Is there a bond in the 3dπ state of NH⁷⁺?

An electron in ℝ³ has H = −½Δ − 7/r_A − 1/r_B in atomic units, with A and B fixed R apart. In ξ = (r_A+r_B)/R and η = (r_B−r_A)/R, the level that becomes 3d in the united atom, 3dπ, has axial angular momentum m = 1, no node in ξ and one node in η. With its energy E(R), does W = E + 7/R have a well, or dip under its limit at infinite R?

Bounds are rounded outwards (lower ones down, upper ones up), with distances after "good to" rounded up. The percentage and the limit on t come from the printed numbers, and are rounded down.

2pπ and 3dπ never cross, so at large R they end at −49/8 (n = 2 on A) and −49/18 (n = 3 on A), 3dπ with parabolic numbers n₁ = 0, n₂ = 1. There W ≈ −49/18 + 6/R − 9/(14R²) + 9/(49R³) (uncertified), which repels at long range through the charges 1 and 6 of the fragments.

With E = −2p²/R², 2r_Ar_B(H−E) is the sum of X = −∂(ξ²−1)∂ + 1/(ξ²−1) + p²(ξ²−1) − 8Rξ on ξ > 1 and Y = −∂(1−η²)∂ + 1/(1−η²) + p²(1−η²) − 6Rη on |η| < 1. X's lowest eigenvalue α and Y's second β grow with p and cancel at the level, so 3dπ lies above a trial energy exactly when α + β > 0 there. On Laguerre and Legendre series, X and Y are diagonal plus a sum of squares. Dropping the squares beyond a cut gives exact floors under α and β, and zeroing the coefficients beyond it gives ceilings. At R = 20.8, cuts at N Laguerre and L Legendre terms give:
N | L | W ≥ | W ≤ | above −49/18?
2 | 11 | −5.169 | −1.963 | undecided
2 | 13 | −3.157 | −2.227 | undecided
2 | 15 | −2.798 | −2.370 | undecided
2 | 17 | −2.501 | −2.421 | yes
2 | 19 | −2.444 | −2.433 | yes
2 | 21 | −2.436 | −2.435 | yes

By the virial theorem the product RE falls as R grows, with slope −⟨−½Δ⟩. So a floor under E at R keeps W ≥ −49/18 inwards as far as (RE + 7)/(−49/18). From R = 25:
E(25) ≥ −2.77, so RW ≥ 25×(−2.77) + 7 = −62.25, good to 22.9.
E(22.9) ≥ −2.77, so RW ≥ 22.9×(−2.77) + 7 = −56.433, good to 20.8.
E(20.8) ≥ −2.78, so RW ≥ 20.8×(−2.78) + 7 = −50.824, good to 18.7.
E(18.7) ≥ −2.78, so RW ≥ 18.7×(−2.78) + 7 = −44.986, good to 16.6.
E(16.6) ≥ −2.79, so RW ≥ 16.6×(−2.79) + 7 = −39.314, good to 14.5.
E(14.5) ≥ −2.8, so RW ≥ 14.5×(−2.8) + 7 = −33.6, good to 12.4.
E(12.4) ≥ −2.81, so RW ≥ 12.4×(−2.81) + 7 = −27.844, good to 10.3.
E(10.3) ≥ −2.83, so RW ≥ 10.3×(−2.83) + 7 = −22.149, good to 8.2.
E(8.2) ≥ −2.86, so RW ≥ 8.2×(−2.86) + 7 = −16.452, good to 6.1.
E(6.1) ≥ −2.91, so RW ≥ 6.1×(−2.91) + 7 = −10.751, good to 4.
E(4) ≥ −3.01, so RW ≥ 4×(−3.01) + 7 = −5.04, good to 1.9.
E(1.9) ≥ −3.33, so RW ≥ 1.9×(−3.33) + 7 = 0.673, which isn't negative.
These 12 steps (60 ms) prove W ≥ −49/18 for all R ≤ 25. They exclude neither a well above −49/18 nor one beyond 25. The 6/R alone would allow steps of 6/(49/18) ≈ 2.2; the first is 2.1, and the shortest but the last 2.1.

At R = 20.8, E ≤ −2.7717 lies at least 0.0494 under −49/18, which is at least 14.6% of the repulsion 7/20.8. Multiplying both charges by t and dividing R by t multiplies E by t² and the repulsion by t³, so 3dπ would dip under its limit for t < 0.146.